Grand potential of free fermions on the medial bow-tie lattice at T = 1/2

The infinite medial bow-tie lattice has sites A to E in each cell (r₁,r₂). The bonds are A–B, A–C, A–D(0,−1), A–E(0,−1), B–C, B–C(−1,0), B–D, C–E, D–E, D–E(−1,0) and their translates, where a bare letter means cell 0. Spinless fermions hop with the one-particle matrix h, whose elements are −1 on every bond, with site energies 1 on A and −1 on B, C, D, E measured from the chemical potential. With Boltzmann's constant 1, bound W = −3/10 − T ln 2 − Ω, where Ω is the grand potential per site.

Bounds are rounded outwards (lower ones down, upper ones up), and the gaps between them come from the printed numbers.

Over h's eigenvalues ε, Ω = ⟨ε⟩/2 − T⟨ln 2cosh(ε/2T)⟩. So W is the mean of g(x) = (1/2) ln cosh(√x) over the spectrum of x = h². As a sum of T ln(1 + x/ν²) over Matsubara frequencies ν, g has derivatives of alternating sign. The largest absolute row sum of h is 5, so x ≤ 25.

Summing the squares in a row of hᵏ gives the diagonal of h²ᵏ.
At A, h²: 5×1² = 5; h⁴: 5² + 12×1² = 37; h⁶: 4×9² + 4×3² + 12×2² + 5×1² = 413.
At B, C, D and E, h²: 5×1² = 5; h⁴: 5² + 3² + 4×2² + 7×1² = 57; h⁶: 13² + 2×12² + 11² + 9² + 8² + 6² + 2×4² + 5×3² + 3×2² + 9×1² = 857.

For k = 0, 1, …, the moments mₖ = ⟨xᵏ⟩ begin 1, 5, 53, 3841/5, 64217/5, 229757, 21336817/5, 81228173. The means of (25 − x)xᵏ begin 20, 72, 2784/5, 31808/5, 91328, 7382808/5.

A Gauss, Radau or Lobatto rule replaces the spectrum by a few weighted nodes with the same moments up to order K, fixing none, one or both ends of x's range as nodes. The others are the roots of a polynomial that is orthogonal under the weight which vanishes at those ends. The rule integrates a Hermite interpolant of g, whose remainder has one sign, so rules with a node at 0 give lower bounds and the others upper bounds.
K = 1: Lobatto gives (4/5) g(0) + (1/5) g(25), so W ≥ 0.430.
   Gauss gives g(5), so W ≤ 0.778.
K = 2: Radau gives (28/53) g(0) + (25/53) g(53/5), so W ≥ 0.604.
   Radau gives (100/107) g(18/5) + (7/107) g(25) ≈ 0.573 + 0.141, so W ≤ 0.714.
K = 3: Lobatto gives (62/145) g(0) + 0.5392 g(116/15) + (43/1295) g(25) ≈ 0 + 0.5639 + 0.0715, so W ≥ 0.635.
   Gauss, from the roots of 35x² − 629x + 1290, gives 0.8008 g(2.361) + 0.1992 g(15.61) ≈ 0.3558 + 0.3245, so W ≤ 0.681.
K = 4: Radau, from the roots of 3225x² − 73445x + 283028, gives 0.3064 g(0) + 0.5706 g(4.914) + 0.1230 g(17.86) ≈ 0 + 0.438 + 0.217, so W ≥ 0.655.
   Radau, from the roots of 2325x² − 34040x + 57816, gives 0.7354 g(1.961) + 0.2482 g(12.68) + 0.01643 g(25) ≈ 0.2817 + 0.3560 + 0.0354, so W ≤ 0.674.
K = 5: Lobatto, from the roots of 7227x² − 148119x + 506908, gives 0.2760 g(0) + 0.57220 g(4.3423) + 0.144657 g(16.1529) + 0.007148 g(25) ≈ 0 + 0.40227 + 0.24058 + 0.01539, so W ≥ 0.6582.
   Gauss, from the roots of 54205x³ − 1490585x² + 9360260x − 9440576, gives 0.566946 g(1.24380) + 0.3388 g(7.444) + 0.0942425 g(18.8116) ≈ 0.148594 + 0.345488 + 0.171722, so W ≤ 0.6659.

Gaps are relative to the last row's midpoint, W ≈ 0.662, and some odd K are skipped.
K | W ≥ | W ≤ | gap/W
6 | 0.6604 | 0.6641 | 0.56%
7 | 0.6610 | 0.6626 | 0.24%
8 | 0.66155 | 0.66229 | 0.11%
10 | 0.66179 | 0.66196 | 0.026%
12 | 0.661850 | 0.661888 | 0.0057%
14 | 0.6618622 | 0.6618710 | 0.0013%
16 | 0.6618649 | 0.6618670 | 0.00032%
18 | 0.66186554 | 0.66186605 | 7.7×10⁻⁵%
These rules and 20 exact moments took 0.2 s. The high-temperature series begins 5/4 − 53/24 + 3841/450 − 1091689/25200 ≈ −35.74, with growing terms. Over a range of T, K = 8 gives:
T | W ≥ | W ≤
2 | 0.284377 | 0.284378
1 | 0.472819 | 0.472825
1/2 | 0.66155 | 0.66229
1/4 | 0.7909 | 0.7990
1/8 | 0.860 | 0.881

Now reverse the hopping's sign on the bond D–E and its translates.
At A, h²: 5×1² = 5; h⁴: 5² + 12×1² = 37; h⁶: 2×9² + 2×7² + 5² + 10×2² + 8×1² = 333.
At B and C, h²: 5×1² = 5; h⁴: 5² + 3² + 3×2² + 7×1² = 53; h⁶: 13² + 11² + 2×10² + 9² + 6² + 2×4² + 4×2² + 14×1² = 669.
At D and E, h²: 5×1² = 5; h⁴: 5² + 3×2² + 8×1² = 45; h⁶: 11² + 10² + 9² + 8² + 7² + 6² + 5×2² + 14×1² = 485.
The moments become 1, 5, 233/5, 2641/5, 6597, 87149, …, first differing at m₂. With the same K for both models, it takes K = 5 to prove that this lowers Ω, by W ≥ 0.6672 against the old bound, W ≤ 0.6659.